Is the CCSD density matrix that of any state? The cyclopentadienyl anion (C₅H₅⁻) with C1–H1 at 1.3 Å, (10e, 10o)

The model geometry is planar D5h, with these bond lengths in Å: C1–C2, C1–C5, C2–C3, C3–C4, C4–C5 1.39; C1–H1, C2–H2, C3–H3, C4–H4, C5–H5 1.09. From there C1–H1 is set to 1.3 Å, the pieces moving rigidly. H is the Coulomb Hamiltonian of 10 electrons in the 10 natural orbitals of a ¹A₁ CASSCF/6-31G solution, with 13 inner orbitals (7 a₁, 1 b₁, 5 b₂) kept full. This finite model is defined by its integrals in double precision, and its lower bounds say nothing about the continuum.

Orbitals (C2v labels; main atomic weights):
1 (a₁): σ(C3–H3, C4–H4); H3/H4 1s 45%, C3/C4 2p 41%
2 (b₂): σ(C3–H3, C4–H4); H3/H4 1s 49%, C3/C4 2p 36%
3 (a₁): σ(C1–H1); H1 1s 50%, C1 2p 38%
4 (a₂): π(C2–C3, C4–C5); C2/C5 2p 72%, C3/C4 2p 27%
5 (b₁): π(C3–C4); C3/C4 2p 88%, C1 2p 10%
6 (a₂): π*(C–C); C3/C4 2p 73%, C2/C5 2p 25%
7 (a₁): σ*(C1–H1); H1 1s 49%, C1 2p 32%
8 (b₁): π*(C1–C2, C1–C5); C2/C5 2p 50%, C1 2p 34%
9 (a₁): σ*(C3–H3, C4–H4); H3/H4 1s 53%, C3/C4 2p 27%
10 (b₂): σ*(C3–H3, C4–H4); H3/H4 1s 50%, C3/C4 2p 28%

The determinant Φ with occupations |2222200000⟩ lies at −192.0893 hartree. E is H's lowest singlet eigenvalue, in millihartree (mEh) from there, and −E will be called the correlation energy. Which positivity conditions do the CCSD moments break, and does that take the CCSD energy below E?

Energy bounds are rounded outwards (lower ones down, upper ones up), and the Hartree–Fock, MP2, CCSD and CCSD(T) energies towards E. The bounds' gaps, and the percentages that follow, come from the printed numbers.

⟨H⟩ is linear in the one- and two-electron density matrices (the moments), so its minimum under conditions that every state obeys is a lower bound, here certified in interval arithmetic. The minimizing moments are called the optimum. With annihilators a, occupations n = a†a and their total N, ⟨B†B⟩ ≥ 0 for any linear combination B of monomials aa (D), a†a† (Q) or a†a (G). For aaa (T1) or a†aa (T2), the three-electron terms cancel in ⟨B†B + BB†⟩ ≥ 0. The moments are spin-invariant, and obey the sum rules ⟨X(N − 10)⟩ = ⟨XS_z⟩ = 0 for X = 1 or a†a.

Full CI (4,956 ¹A₁ functions) gives a state Ψ with the leading weights |2222200000⟩ 0.922, |2202202000⟩ 0.016, |2222020000⟩ 0.014, |2221110100⟩ 0.012, |2220200200⟩ 0.0077, |1122200011⟩ 0.0077. Ψ proves E ≤ −94.418 and is numerically exact, so a lower bound's gap to that is its own slack. MP2, CCSD (iterated from the CISD amplitudes) and CCSD(T) are floating-point values for the same H, on the restricted Hartree–Fock solution that Φ relaxes to. Its HOMO–LUMO gap is 0.60 hartree. In mEh from Φ, it lies at −0.070, MP2 at −63.317, CCSD at −94.109 and CCSD(T) at −94.328.

The CCSD moments are symmetrized matrix elements between its left (Λ) and right states. They obey the sum rules and give its energy, but since the two states differ, squares need not be positive. Like the optima, they are uncertified. In this selection, n with no arrow counts both spins, and S is an orbital's spin.
rounded mean of | Ψ | CCSD | DQG+T1+T2 | DQG
n₁ | 1.980 | 1.981 | 1.980 | 1.978
n₂ | 1.979 | 1.980 | 1.979 | 1.977
n₃ | 1.966 | 1.966 | 1.966 | 1.963
n₄ | 1.961 | 1.962 | 1.961 | 1.952
n₅ | 1.951 | 1.951 | 1.951 | 1.942
n₆ | 0.055 | 0.054 | 0.055 | 0.059
n₇ | 0.034 | 0.034 | 0.034 | 0.037
n₈ | 0.033 | 0.033 | 0.034 | 0.048
n₉ | 0.020 | 0.020 | 0.020 | 0.023
n₁₀ | 0.020 | 0.019 | 0.020 | 0.022
a†₇↑a†₇↓a₃↓a₃↑ | −0.128 | −0.128 | −0.128 | −0.129
a†₆↑a†₆↓a₅↓a₅↑ | −0.119 | −0.119 | −0.119 | −0.126
a†₈↑a†₈↓a₄↓a₄↑ | −0.090 | −0.090 | −0.090 | −0.116
S₅·S₈ | −0.009 | −0.009 | −0.009 | −0.013
S₄·S₆ | −0.009 | −0.009 | −0.009 | −0.007

An eigenvalue is the least value of a condition's mean square over B with coefficients of norm 1. For the CCSD moments:
condition | eigenvalue | its operator B
D | −0.00010 | 0.69 a₈↓a₆↑ − 0.69 a₈↑a₆↓ − 0.12 a₁₀↓a₉↑ + 0.12 a₁₀↑a₉↓ + …
Q | −0.00010 | 0.69 a†₄↑a†₅↓ − 0.69 a†₄↓a†₅↑ − 0.12 a†₁↑a†₂↓ + 0.12 a†₁↓a†₂↑ + …
G | −0.00008 | 0.59 a†₅↑a₈↑ + 0.59 a†₅↓a₈↓ + 0.26 a†₃↑a₇↑ + 0.26 a†₃↓a₇↓ − 0.18 a†₄↑a₆↑ + …
T1 | above −10⁻⁵ | –
T2 | −0.00004 | 0.41 n₆↓a₆↑ − 0.30 n₅↑a₆↑ + 0.24 n₁₀↓a₆↑ + 0.24 n₉↓a₆↑ + 0.21 a†₄↓a₆↓a₄↑ + …

CCSD violates D, for example on orbitals 4 [π(C2–C3, C4–C5)], 5 [π(C3–C4)], 6 [π*(C–C)] and 8 [π*(C1–C2, C1–C5)]. Take B₁ = a₅↑a₄↑ and B₂ = a₈↑a₆↑.
rounded mean of | Ψ | CCSD
B₁†B₁ = n₄↑n₅↑ | 0.95849 | 0.95857
B₂†B₂ = n₆↑n₈↑ | 0.00233 | 0.00191
B₁†B₂ = a†₄↑a†₅↑a₈↑a₆↑ | −0.04334 | −0.04320
In the last column the cross term's size exceeds the Cauchy–Schwarz limit √(0.95857×0.00191) = 0.04279. For B = B₁ + 21B₂, ⟨B†B⟩ = 0.95857 + 441×0.00191 − 42×0.04320 = −0.01352, against 0.16574 in Ψ.

CCSD violates Q, for example on orbitals 4 [π(C2–C3, C4–C5)], 5 [π(C3–C4)], 6 [π*(C–C)] and 8 [π*(C1–C2, C1–C5)]. Take B₁ = a†₆↑a†₈↑ and B₂ = a†₄↑a†₅↑.
rounded mean of | Ψ | CCSD
B₁†B₁ = (1−n₆↑)(1−n₈↑) = 1 − n₆↑ − n₈↑ + n₆↑n₈↑ | 0.95831 | 0.95839
B₂†B₂ = (1−n₄↑)(1−n₅↑) = 1 − n₄↑ − n₅↑ + n₄↑n₅↑ | 0.00232 | 0.00191
B₁†B₂ = a₈↑a₆↑a†₄↑a†₅↑ = a†₄↑a†₅↑a₈↑a₆↑ | −0.04334 | −0.04320
In the last column the cross term's size exceeds the Cauchy–Schwarz limit √(0.95839×0.00191) = 0.04278. For B = B₁ + 21B₂, ⟨B†B⟩ = 0.95839 + 441×0.00191 − 42×0.04320 = −0.01370, against 0.16115 in Ψ.

CCSD violates G, for example on orbitals 4 [π(C2–C3, C4–C5)], 5 [π(C3–C4)], 6 [π*(C–C)] and 8 [π*(C1–C2, C1–C5)]. Take B₁ = a†₈↑a₄↓, B₂ = a†₅↑a₆↓ and B₃ = a†₄↑a₈↓.
rounded mean of | Ψ | CCSD
B₁†B₁ = n₄↓(1−n₈↑) = n₄↓ − n₄↓n₈↑ | 0.976629 | 0.976904
B₂†B₂ = (1−n₅↑)n₆↓ = n₆↓ − n₅↑n₆↓ | 0.019374 | 0.019175
B₃†B₃ = (1−n₄↑)n₈↓ = n₈↓ − n₄↑n₈↓ | 0.012502 | 0.012425
B₁†B₂ = a†₄↓a₈↑a†₅↑a₆↓ = −a†₄↓a†₅↑a₈↑a₆↓ | 0.063052 | 0.063067
B₁†B₃ = a†₄↓a₈↑a†₄↑a₈↓ = −a†₄↑a†₄↓a₈↓a₈↑ | 0.089998 | 0.090290
B₂†B₃ = a†₆↓a₅↑a†₄↑a₈↓ = −a†₄↑a†₆↓a₈↓a₅↑ | 0.013381 | 0.013691
For B = B₁ + 9B₂ − 17B₃, the last column gives ⟨B†B⟩ = 0.976904 + 81×0.019175 + 289×0.012425 + 18×0.063067 − 34×0.090290 − 306×0.013691 = −0.003196, against 0.139419 in Ψ.

The lower bounds L are:
conditions | L | gap over −E | seconds
DQ | −1211.902 | 1184% | 0.4
DQG | −105.543 | 12% | 0.6
DQG+T1 | −96.680 | 2.4% | 1.9
DQG+T1+T2 | −94.643 | 0.24% | 11
Each comes with an identity ⟨H⟩ − L = a sum of squares, which holds for any moments that obey the sum rules. Split by condition, the certificates found give, in mEh:
certificate | moments | D | Q | G | T1 | T2 | rounding | ⟨H⟩ − L
DQ | Ψ | 570.333 | 547.150 | – | – | – | 0.001 | 1117.484
DQ | CCSD | 570.744 | 547.048 | – | – | – | 0.001 | 1117.793
DQG | Ψ | 1.773 | 1.814 | 7.537 | – | – | 0.001 | 11.125
DQG | CCSD | 1.789 | 1.809 | 7.836 | – | – | 0.000 | 11.434
DQG+T1 | Ψ | 0.085 | 0.046 | 0.771 | 1.358 | – | 0.002 | 2.262
DQG+T1 | CCSD | 0.075 | 0.031 | 1.039 | 1.425 | – | 0.001 | 2.571
DQG+T1+T2 | Ψ | 0.009 | 0.012 | 0.075 | 0.000 | 0.128 | 0.001 | 0.225
DQG+T1+T2 | CCSD | 0.014 | 0.011 | 0.171 | 0.000 | 0.338 | 0.000 | 0.534

CCSD is at least 0.309 mEh above E (about 0.33% of −E), although no state has its moments. CCSD(T) is at least 0.090 mEh above E (about 0.095% of −E). MP2 is at least 31.101 mEh above E (about 33% of −E).